Frustrating spins 3/2 on a pair of butterflies sharing a body site

All 7 sites have spin s = 3/2. H = Σ J Sᵢ·Sⱼ over 10 bonds:
J = 2 on 1–4, 1–5, 3–6, 3–7
J = 1 on 1–2, 2–3
J = x on 2–4, 2–5, 2–6, 2–7
As x rises from 0, bound the first point x* at which the ground state's total spin changes.

Bounds are rounded outwards (lower ones down, upper ones up), and the intercepts and slopes of the states' lines are rounded up. Percentages come from the printed bounds.

Write H = A + xB. For x ≤ 0, Lieb–Mattis applies to the sublattices {1,3} and {2,4,5,6,7}, of spins 2×3/2 = 3 and 5×3/2 = 15/2, so S = 9/2. Let E be the lowest energy with S = 9/2, and F that of the other 10 sectors. Certified diagonalization (0.1 s) gives, at x = 0:
S | multiplets | energy ≥ | slope ⟨B⟩ ≤
1/2 | 210 | −24.128 | −0.503
3/2 | 364 | −25.311 | 2.295
5/2 | 426 | −26.197 | 4.468
7/2 | 400 | −27.009 | 6.532
9/2 | 315 | −27.774 | 8.537
11/2 | 210 | −21.586 | 8.724
13/2 | 119 | −14.839 | 8.626
15/2 | 56 | −6.759 | 8.842
The 3 sectors left out have energy ≥ 1.907.

Split B into solvable pieces, with S(…) summing spins:
  S₂·S(4,5,6,7) ≥ −(3/2)×(6 + 1) = −10.5
So B ≥ −10.5. By Weyl, F ≥ −27.009 − 10.5x while E's state at x = 0 gives E ≤ −27.773 + 8.537x, so x* ≥ 0.764/19.037 ≥ 0.0401.

E and F are concave, so they lie above their chords and below their states' lines ⟨A⟩ + x⟨B⟩. The spin holds while one of E's lines is under F's chords, and has changed once one of F's lines is under E's chords. A coarse scan first finds the spin changed at x = 0.5, so start there.
x = 0.5: E ≥ −23.543 with line −27.725 + 8.365x, and F ≥ −25.342 (S = 3/2) with line −20.906 − 8.87x.
  −27.773 + 8.537x minus F's chord is −0.764 at 0 and 1.8375 at 0.5, so x* ≥ 0.5×0.764/2.6015 ≥ 0.14.
  −20.906 − 8.87x minus E's chord is 6.868 at 0 and −1.798 at 0.5, so x* ≤ 0.5×6.868/8.666 ≤ 0.40.
x = 0.3: E ≥ −25.225 with line −27.759 + 8.449x, and F ≥ −25.078 (S = 7/2) with line −26.976 + 6.332x.
  [0, 0.3] is safe: at worst, at 0.3, −25.224 < −25.078.
  −27.759 + 8.449x minus F's chord is −0.1463 at 0.3 and 1.8075 at 0.5, so x* ≥ 0.3 + 0.2×0.1463/1.9538 ≥ 0.314.
  −26.976 + 6.332x minus E's chord is 0.1486 at 0.3 and −0.267 at 0.5, so x* ≤ 0.3 + 0.2×0.1486/0.4156 ≤ 0.372.
x = 0.4: E ≥ −24.382 with line −27.745 + 8.411x, and F ≥ −24.639 (S = 1/2) with line −23.808 − 2.073x.
  −27.759 + 8.449x minus F's chord is −0.1463 at 0.3 and 0.2596 at 0.4, so x* ≥ 0.3 + 0.1×0.1463/0.4059 ≥ 0.336.
  −26.976 + 6.332x minus E's chord is 0.1486 at 0.3 and −0.0612 at 0.4, so x* ≤ 0.3 + 0.1×0.1486/0.2098 ≤ 0.371.
x = 0.35: E ≥ −24.803 with line −27.753 + 8.431x, and F ≥ −24.762 (S = 7/2) with line −26.963 + 6.29x.
  [0.3, 0.35] is safe: at worst, at 0.35, −24.802 < −24.762.
  −27.753 + 8.431x minus F's chord is −0.04015 at 0.35 and 0.2584 at 0.4, so x* ≥ 0.35 + 0.05×0.04015/0.29855 ≥ 0.356.
  −26.963 + 6.29x minus E's chord is 0.0415 at 0.35 and −0.065 at 0.4, so x* ≤ 0.35 + 0.05×0.0415/0.1065 ≤ 0.370.
x = 0.375: E ≥ −24.5921 with line −27.7497 + 8.4205x, and F ≥ −24.6323 (S = 7/2) with line −25.1 + 1.2475x.
  −27.7497 + 8.4205x minus F's chord is −0.040525 at 0.35 and 0.0402875 at 0.375, so x* ≥ 0.35 + 0.025×0.040525/0.0808125 ≥ 0.3625.
  −26.963 + 6.29x minus E's chord is 0.0415 at 0.35 and −0.01215 at 0.375, so x* ≤ 0.35 + 0.025×0.0415/0.05365 ≤ 0.3694.
x = 0.365: E ≥ −24.6763 with line −27.7511 + 8.4244x, and F ≥ −24.6677 (S = 7/2) with line −26.9582 + 6.2757x.
  [0.35, 0.365] is safe: at worst, at 0.365, −24.676 < −24.668.
  −27.7497 + 8.4205x minus F's chord is −0.0085175 at 0.365 and 0.0402875 at 0.375, so x* ≥ 0.365 + 0.01×0.0085175/0.048805 ≥ 0.3667.
  −26.9582 + 6.2757x minus E's chord is 0.0087305 at 0.365 and −0.0127125 at 0.375, so x* ≤ 0.365 + 0.01×0.0087305/0.021443 ≤ 0.3691.
x = 0.37: E ≥ −24.6342 with line −27.7504 + 8.4225x, and F ≥ −24.6421 (S = 5/2) with line −25.7587 + 3.0182x.
  −27.7497 + 8.4205x minus F's chord is −0.0085175 at 0.365 and 0.007985 at 0.37, so x* ≥ 0.365 + 0.005×0.0085175/0.0165025 ≥ 0.3675.
  −25.7587 + 3.0182x minus E's chord is 0.019243 at 0.365 and −0.007766 at 0.37, so x* ≤ 0.365 + 0.005×0.019243/0.027009 ≤ 0.3686.

So 0.3675 ≤ x* ≤ 0.3686. The width is 0.30% of the lower end, and Weyl's bound reached 11% of that end. To first order in x, S = 7/2 would cross at (−27.009 + 27.774)/(8.537 − 6.532) ≈ 0.382. Classical spins start to cant near 0.400. Further diagonalization finds a ground state with S = 5/2 at x = 0.37; S = 3/2 at x = 0.5, 1, 1.5, 2, 3, 5 and 10.